Magnetization steps of spins 1 on a Möbius ladder with 8 rungs

All 16 sites have spin s = 1. H = Σ J Sᵢ·Sⱼ over 24 bonds:
J = 2 on 1–9, 2–10, 3–11, 4–12, 5–13, 6–14, 7–15, 8–16
J = 1 on 1–2, 1–16, 2–3, 3–4, 4–5, 5–6, 6–7, 7–8, 8–9, 9–10, 10–11, 11–12, 12–13, 13–14, 14–15, 15–16
Bound the lowest energy E(S) of each total spin. With M the total Sᶻ, which M are provably the ground state's in H − hM?

Bounds on E(S) are rounded outwards (lower ones down, upper ones up), and the largest ε is rounded up. Gaps, steps and percentages come from the printed numbers.

The polarized state has E(16) = 16×1 + 8×2 = 32. A magnon Σ uᵢS⁻ᵢ lowers this by ε if εuᵢ = Σⱼ J sⱼ(uᵢ − uⱼ). Here Σⱼ J sⱼ is 4 on every site, which leads to ε(ε − 2)²(ε − 4)(ε² − 4ε + 2)²(ε⁴ − 24ε³ + 212ε² − 816ε + 1154)² = 0. The largest ε is the top root of ε⁴ − 24ε³ + 212ε² − 816ε + 1154, just under 7.8478 (2-fold). With each spin split into 2s spins 1/2, magnons are bosons whose hard cores and SᶻSᶻ repulsion (J > 0) only raise the energy, so E(16 − k) ≥ 32 − 7.8478k, and ε is the saturation field.

For S = 8, split H − 4M into solvable pieces and their symmetry images, whose minima add up to a lower bound. S(A) sums the spins on the sites A, and a ⊗ b → c gives the sizes of two spins and of their sum. M′ is a piece's own M:
  S(1,8)·S(9,16) − 2M′ is least at 2 ⊗ 2 → 1: −5 − 2×1 = −7 [8 images]
Bonds in several pieces get their full J: 2×1 = 2 on 1–9 (and bonds equivalent by symmetry). The pieces' fields total 2×2 = 4 on every site. The sum is −8×7 = −56, so at M = S, E(S) ≥ −56 + 4S.

A moment bound minimizes ⟨H⟩ requiring only ⟨O†O⟩ ≥ 0 for spin polynomials O of a given degree (at degree 3, scalars and vectors on connected sites), and that S² acts as S(S+1) in the moments used. From degree 2 it also uses two facts about a sector's lowest state: ⟨[H, Sᵢ·Sⱼ×Sₖ]⟩ = 0, and ⟨[O, [H, O]]⟩ ≥ 0 for O = Σ c Sᵢ·Sⱼ. At S = 8 the sizes are 8 (<0.1 s), 284 (0.3 s) and 912 (1 s) moments. Certified bounds on E(S), with the pieces retuned for each S:
S | multiplets | magnons ≥ | pieces ≥ | degree 1 ≥ | degree 2 ≥ | degree 3 ≥ | trial ≤
15 | 15 | 24.152 | 24.000 | −2.706 | 23.553 | 24.115 | 24.153
14 | 120 | 16.304 | 16.000 | −10.064 | 15.604 | 16.291 | 16.551
13 | 664 | 8.456 | 8.000 | −16.931 | 8.154 | 8.898 | 9.339
12 | 2820 | 0.608 | 0.000 | −23.307 | 1.205 | 2.012 | 2.572
11 | 9708 | −7.239 | −6.000 | −29.193 | −5.244 | −4.393 | −3.737
10 | 28,000 | −15.087 | −12.000 | −34.588 | −11.191 | −10.322 | −9.587
9 | 69,120 | −22.935 | −18.000 | −39.493 | −16.633 | −15.769 | −14.974
8 | 148,122 | −30.783 | −24.000 | −43.907 | −21.568 | −20.731 | −20.007
7 | 278,070 | −38.631 | −28.000 | −47.831 | −25.992 | −25.201 | −24.306
6 | 459,576 | −46.478 | −32.000 | −51.264 | −29.902 | −29.175 | −28.233
5 | 669,240 | −54.326 | −36.000 | −54.207 | −33.293 | −32.643 | −31.676
4 | 854,880 | −62.174 | −40.000 | −56.660 | −36.155 | −35.594 | −34.624
3 | 945,504 | −70.022 | −42.000 | −58.622 | −38.476 | −38.009 | −37.070
2 | 877,320 | −77.870 | −44.000 | −60.093 | −40.235 | −39.854 | −39.010
1 | 625,992 | −85.717 | −46.000 | −61.074 | −41.409 | −41.074 | −40.459
0 | 227,475 | −93.565 | −48.000 | −61.565 | −42.002 | −41.644 | −41.546

Relative to the spectrum's width, about 32 + 41.546 = 73.546, the worst gaps to the trial energies are 71% for magnons (at S = 0), 8.8% for pieces (at S = 0), 37% for degree 1 (at S = 15), 2.3% for degree 2 (at S = 7) and 1.3% for degree 3 (at S = 4).

M = S is lowest wherever its trial energy − hS is below the lower bound − hS′ of every other spin S′. That proves these steps below saturation:
  M = 0 between h = 0 and −41.074 + 41.546 = 0.472
This, at M = 0, spans 6.0% of the saturation field. The table leaves M = 1, 2, 3, 4, 5, 6, 7, 8, 9, 10, 11, 12, 13, 14 and 15 undecided.